A Delsarte–Yudin test of the axes through a cyclic code of length 24 and dimension 5 over GF(3) as a ground state of 1/(r² + 1) on ℝP⁴⁷

N = 243 undirected axes in ℝ⁴⁸ act as classical particles. Two at an angle θ have the distance r = sin θ. The energy E sums 1/(r² + 1) over all 29403 pairs, and E₀ is its minimum. The candidate is the axes through the sequences of length 24 over GF(3) that obey the linear recurrence with characteristic polynomial z⁵ + 2z⁴ + 2z³ + 1, with each symbol replaced by a vertex of an equilateral triangle centred at 0 and the whole vector normalized.

Bounds are rounded outwards (lower ones down, upper ones up). Unlike other decimals, differences from a bound (also as percentages) use its printed value.

Words that differ in w places have the inner product 1 − (1/16)w. The code is linear, and listing it gives each word's partners as 20 at w = 12, 32 at w = 15, 162 at w = 16, 8 at w = 18, 16 at w = 21, 4 at w = 24. For axes these inner products are squared.

With t = cos²θ, a pair has f(t) = 1/(2 − t). The zonal polynomials of ℝP⁴⁷ are P₁ = (48t − 1)/47, P₂ = (2600t² − 300t + 3)/2303, P₃ = (52416t³ − 14040t² + 780t − 5)/39151, … Decimals are calculated from unrounded values, and then rounded.
t | partners n | f | P₁ | P₂ | P₃
0 | 162 | 1/2 | −1/47 | 3/2303 | −5/39151
1/256 | 32 | 256/511 | −13/752 | 0.00081103 | −5.5279×10⁻⁵
1/64 | 8 | 64/127 | −1/188 | −11/24064 | 331/3272704
1/16 | 20 | 16/31 | 2/47 | −179/73696 | 109/2505664
25/256 | 16 | 256/487 | 59/752 | −251/385024 | −0.00035523
1/4 | 4 | 4/7 | 11/47 | 181/4606 | 263/78302
So E/N = ½ Σ n f = 61.04089. The candidate's structure factors S_k = 1 + Σ n P_k are S₁ = 0, S₂ = 224289/168448, S₃ = 0.98697, so it's a 1-design. Any configuration's S_k are sums of squares, and for h = Σ c_k P_k,
2E/N = 243c₀ − h(1) + Σ n (f − h) + Σ_(k≥1) c_k S_k.
A bound needs h ≤ f and c₁, c₂, … ≥ 0.

With S₁ = 0 the 242 partners have the mean t = 65/3872, so Jensen's inequality suggests a tangent nearby. At t = 1/50, f = 50/99 and f′ = 2500/9801, so the tangent is h = 59425/117612 + (29375/117612) P₁. The slack f − h = (2500/9801)(t − 1/50)²/(2 − t) is nonnegative on [0, 1). Hence E₀/N ≥ (243c₀ − h(1))/2 = (243 × 59425/117612 − 7400/9801)/2, and
61.0119 ≤ E₀/N ≤ 61.0409.

These bounds differ by 0.0290, which is 27% of the 0.109 saved over random positions. Of the slack, 14.3% comes from t = 0, 1.8% from t = 1/256, under 0.1% from t = 1/64, 8.2% from t = 1/16, 22.4% from t = 25/256 and 53.3% from t = 1/4.